Eight quantum particles joined as a chain of eight: bounds from springs

Eight distinguishable particles of mass 1 move in the three-dimensional continuum at zero total momentum. They are bonded along 12, 23, 34, 45, 56, 67, 78, and H = Σpᵢ²/2mᵢ + Σ_bonds v(r), with ħ = 1. Bound the ground-state energy E for v = −1/r and v = r.

Bounds are rounded outwards (lower ones down, upper ones up), and the constants in their formulas in the safe direction. Percentages come from the printed numbers.

If the kinetic energy is at least Σap², with each p conjugate to its bond, then E is at least the sum of the lowest levels e(a) of ap² + v. The naive split divides each particle's 1/2m equally among its bonds. Any springs kr²/2 on the bonds give a split that wastes nothing: if their ground state has ⟨r²⟩ = (3/2)D on a bond, then a = kD²/2 and p = Σₗ⟨rₗ·r⟩pₗ/⟨r²⟩ (optimized Hall–Post). In the tables D, a and e are rounded down in turn, and sums count each bond of a row. For k = 1 the normal modes' z = ω² solve (z − 2)(z² − 4z + 2)(z⁴ − 8z³ + 20z² − 16z + 2) = 0, and are 0.152, 0.586, 1.23, 2, 2.77, 3.41, 3.85, so Σω = ΣD ≈ 9.15.
bonds | naive a | D | a
12, 78 | 1/2 + 1/4 = 3/4 | 1.358251 | 0.922422
23, 67 | 1/4 + 1/4 = 1/2 | 1.294010 | 0.837230
34, 56 | 1/4 + 1/4 = 1/2 | 1.283594 | 0.823806
45 | 1/4 + 1/4 = 1/2 | 1.281457 | 0.821066

For v = −1/r, scaling gives e(a) = −0.25/a. The best springs obey k ∝ 1/D^(3/2), solved by iteration (0.07 s) and rounded.
bond | naive e | e at k = 1 | tuned k | D | a | e
12 (×2) | −0.3334 | −0.2711 | 0.74 | 1.5697 | 0.9116 | −0.2743
23 (×2) | −0.5000 | −0.2987 | 0.93 | 1.3459 | 0.8423 | −0.2969
34 (×2) | −0.5000 | −0.3035 | 0.99 | 1.2926 | 0.8270 | −0.3023
45 | −0.5000 | −0.3045 | 1 | 1.2830 | 0.8230 | −0.3038
Summing over bonds gives E ≥ −3.1668 (naive), −2.0511 (k = 1) and −2.0508 (tuned k). Parabolas α + 0.0196 kr²/2 that touch v lie above it, so envelope theory gives Σα + (3/2)Σω ≤ −2.7317 + 13.0040 × √0.0196, and E ≤ −0.9111. A Gaussian with variances sD has ⟨H⟩ ≤ 3.2510/s − 4.7570/√s, so E ≤ −1.7401 at s = 1.87. Write it as exp(−ρ²/4s). Any function of this hyperradius ρ sees at most −0.61924∇² − 21.009/ρ in 21 dimensions, the operator that reproduces those terms, so E ≤ −1.7819. On a tree, a product of two-body ground states has no cross terms, so E ≤ 7 e(1) ≤ −1.7500.
Thus −2.0508 ≤ E ≤ −1.7819. Relative to the best upper bound, the three splits fall short by 78%, 15% and 15%, and the envelope misses by 49%. Tuning the springs closes under 1% of the gap left at k = 1.

For v = r, scaling gives e(a) ≥ 2.3381 a^(1/3). The best springs obey k ∝ 1/√D, solved by iteration (0.06 s) and rounded.
bond | naive e | e at k = 1 | tuned k | D | a | e
12 (×2) | 2.124 | 2.27600 | 0.96 | 1.385211 | 0.921028 | 2.27485
23 (×2) | 1.855 | 2.20366 | 0.99 | 1.301029 | 0.837874 | 2.20422
34 (×2) | 1.855 | 2.19181 | 1 | 1.284057 | 0.824401 | 2.19234
45 | 1.855 | 2.18938 | 1 | 1.281573 | 0.821214 | 2.18951
Summing over bonds gives E ≥ 13.523 (naive), 15.53232 (k = 1) and 15.53233 (tuned k). Parabolas α + 0.648 kr²/2 that touch v lie above it, so envelope theory gives Σα + (3/2)Σω ≤ 5.482 + 13.628 × √0.648, and E ≤ 16.453. A Gaussian with variances sD has ⟨H⟩ ≤ 3.4070/s + 12.820 √s, so E ≤ 15.578 at s = 0.656. Functions of its hyperradius see at most −0.64896∇² + 2.8311 ρ in 21 dimensions, so E ≤ 15.569. On a tree, a product of two-body ground states has no cross terms, so E ≤ 7 e(1) ≤ 16.367, as e(1) ≤ 2.33811.
Thus 15.53233 ≤ E ≤ 15.569. Relative to the best upper bound, the three splits fall short by 13%, 0.24% and 0.24%, and the envelope misses by 5.7%. Tuning the springs closes under 1% of the gap left at k = 1.